Cluster expansion of a lattice gas on the 1/5-depleted square lattice: how to share the energy among clusters

The infinite 1/5-depleted square lattice consists of the integer points (x, y) with x + 2y not divisible by 5, with metric R² = x² + y². Each site has an occupation n = 0 or 1, and H = Σ V nᵢnⱼ + Σ W nᵢnⱼnₖ − Σ μ nᵢ, counting each pair once, with couplings labelled by symmetry class. W acts on every image of the right triangle (1,0), (0,1), (1,1) (1 per site).

class | R² | example | pairs per site
1 | 1 | (1,0) to (2,0) | 1
1′ | 1 | (0,1) to (1,1) | 1/2
2′ | 2 | (1,0) to (2,1), ends share 2 class-1 neighbours | 1/2

Bound the ground-state energy per site, E₀, for (V₁, V₁′, V₂′, W, μ) = (3, 1, 1, −1, 5), (6, 3, 4, 2, 3) and (8, −4, 4, 1, 15).

With spatial averages θ = ⟨n⟩, P = ⟨nᵢnⱼ⟩ and T = ⟨nᵢnⱼnₖ⟩, the energy per site is E = V₁P₁ + (1/2)V₁′P₁′ + (1/2)V₂′P₂′ + WT − μθ. If a cluster's energy ε averages to E over its symmetry images, then E₀ ≥ min ε. Equal shares divide each coefficient by the number of such terms in the cluster. Optimized shares, from a linear program, move weight between terms that are congruent under the lattice's symmetries. Consistent marginals also allow differences of congruent products that are not in H, which average to zero too. Every bound is checked exactly on all states. The clusters need not be nested, and a site's letter also stands for its value.

sites | cluster | terms in θ, P₁, P₁′, P₂′, T | states up to symmetry
4 | a (1,0), b (2,0), c (0,1), d (1,1) | 4, 2, 1, 1, 1 | 16
8 | a (1,−1), b (1,0), c (2,0), d (3,0), e (0,1), f (1,1), g (2,1), k (2,2) | 8, 4, 4, 2, 4 | 70
12 | a (0,−2), b (−1,−1), c (0,−1), d (1,−1), e (−2,0), f (−1,0), g (1,0), k (2,0), l (−1,1), m (0,1), o (1,1), p (0,2) | 12, 8, 4, 4, 8 | 1044

The 4-site cluster can be checked by hand. The table below lists its states up to symmetry, with their sums of the terms in θ, P₁, P₁′, P₂′, T, and their energies.
For (3, 1, 1, −1, 5), equal shares for (θ, P₁, P₁′, P₂′, T) are (−5/4, 3/2, 1/2, 1/2, −1), which gives ε₁ ≥ −11/4. Adding −(1/3)d + (3/4)c − (5/12)a + (5/12)ad − (5/12)ab, which averages to 0, gives ε₁′ ≥ −7/3.
For (6, 3, 4, 2, 3), equal shares are (−3/4, 3, 3/2, 2, 2), which gives ε₂ ≥ −3/2. Adding −(1/4)d + (3/4)c − (1/4)b − (1/4)a, which averages to 0, gives ε₂′ ≥ −1.
For (8, −4, 4, 1, 15), equal shares are (−15/4, 4, −2, 2, 1), which gives ε₃ ≥ −45/4. Adding −(1/6)d + (15/4)c − (43/12)a + (7/12)ad − (7/12)ab, which averages to 0, gives ε₃′ ≥ −23/3.

abcd | sums of its terms | 4ε₁ | 12ε₁′ | 4ε₂ | 2ε₂′ | 4ε₃ | 12ε₃′
0000 | 0, 0, 0, 0, 0 | 0 | 0 | 0 | 0 | 0 | 0
0001 | 1, 0, 0, 0, 0 | −5 | −19 | −3 | −2 | −15 | −47
0010 | 1, 0, 0, 0, 0 | −5 | −6 | −3 | 0 | −15 | 0
0011 | 2, 0, 1, 0, 0 | −8 | −19 | 0 | 1 | −38 | −71
0100 | 1, 0, 0, 0, 0 | −5 | −15 | −3 | −2 | −15 | −45
0101 | 2, 0, 0, 1, 0 | −8 | −28 | 2 | 0 | −22 | −68
0110 | 2, 0, 0, 0, 0 | −10 | −21 | −6 | −2 | −30 | −45
0111 | 3, 0, 1, 1, 0 | −11 | −28 | 5 | 3 | −45 | −92
1000 | 1, 0, 0, 0, 0 | −5 | −20 | −3 | −2 | −15 | −88
1001 | 2, 1, 0, 0, 0 | −4 | −16 | 6 | 2 | −14 | −80
1010 | 2, 0, 0, 0, 0 | −10 | −26 | −6 | −2 | −30 | −88
1011 | 3, 1, 1, 0, 1 | −11 | −28 | 17 | 9 | −33 | −92
1100 | 2, 1, 0, 0, 0 | −4 | −22 | 6 | 2 | −14 | −92
1101 | 3, 2, 0, 1, 0 | −1 | −12 | 23 | 10 | −5 | −60
1110 | 3, 1, 0, 0, 0 | −9 | −28 | 3 | 2 | −29 | −92
1111 | 4, 2, 1, 1, 1 | −8 | −24 | 34 | 17 | −24 | −72

For (3, 1, 1, −1, 5), take particles only where x + y ≡ 0 mod 2 (8-site cell). Its moments (θ, P₁, P₁′, P₂′, T) are (1/2, 0, 0, 1/2, 0), so E₀ ≤ −9/4. The table gives a lowest state of each cluster under equal shares, and its lower bounds. Gaps, in brackets, are relative to the ordering energy (a uniformly random configuration’s energy minus this one’s), −13/8 + 9/4 = 5/8. Consistent marginals gain nothing over optimized shares on these clusters.

sites | lowest state | equal | optimized
4 | 0111 | −11/4 (80%) | −7/3 (13%)
8 | 10111101 | −13/4 (160%) | −9/4
12 | 110110011011 | −17/6 (93%) | −7/3 (13%)

So E₀ = −9/4. On 4 sites equal shares pick 0111, which, averaged over the cluster's symmetries, gives ⟨a⟩ = 0 but ⟨d⟩ = 1, although these are congruent.

For (6, 3, 4, 2, 3), take particles only where 2x − y ≡ 4 mod 5 (4-site cell). Its moments are (1/4, 0, 0, 0, 0), so E₀ ≤ −3/4. Gaps, in brackets, are relative to the ordering energy, 9/8 + 3/4 = 15/8. Consistent marginals gain nothing over optimized shares on these clusters. An entry “same” repeats the bound to its left.

sites | lowest state | equal | optimized
4 | 0110 | −3/2 (40%) | −1 (13%)
8 | 01011001 | −3/2 (40%) | −3/4
12 | 000101000011 | −1 (13%) | same

So E₀ = −3/4. On 4 sites equal shares pick 0110, which gives ⟨c⟩ = 1 but ⟨d⟩ = 0.

For (8, −4, 4, 1, 15), take particles only where 2x − y ≡ 2, 3 mod 5 (4-site cell). Its moments are (1/2, 0, 1/2, 1/2, 0), so E₀ ≤ −15/2. Gaps, in brackets, are relative to the ordering energy, −43/8 + 15/2 = 17/8. Consistent marginals gain nothing over optimized shares on these clusters.

sites | lowest state | equal | optimized
4 | 0111 | −45/4 (176%) | −23/3 (7.8%)
8 | 10111101 | −45/4 (176%) | −15/2
12 | 011110011011 | −8 (24%) | −23/3 (7.8%)

So E₀ = −15/2.

The linear programs for the two largest clusters took 0.04 s on 8 sites and 0.3 s on 12 sites.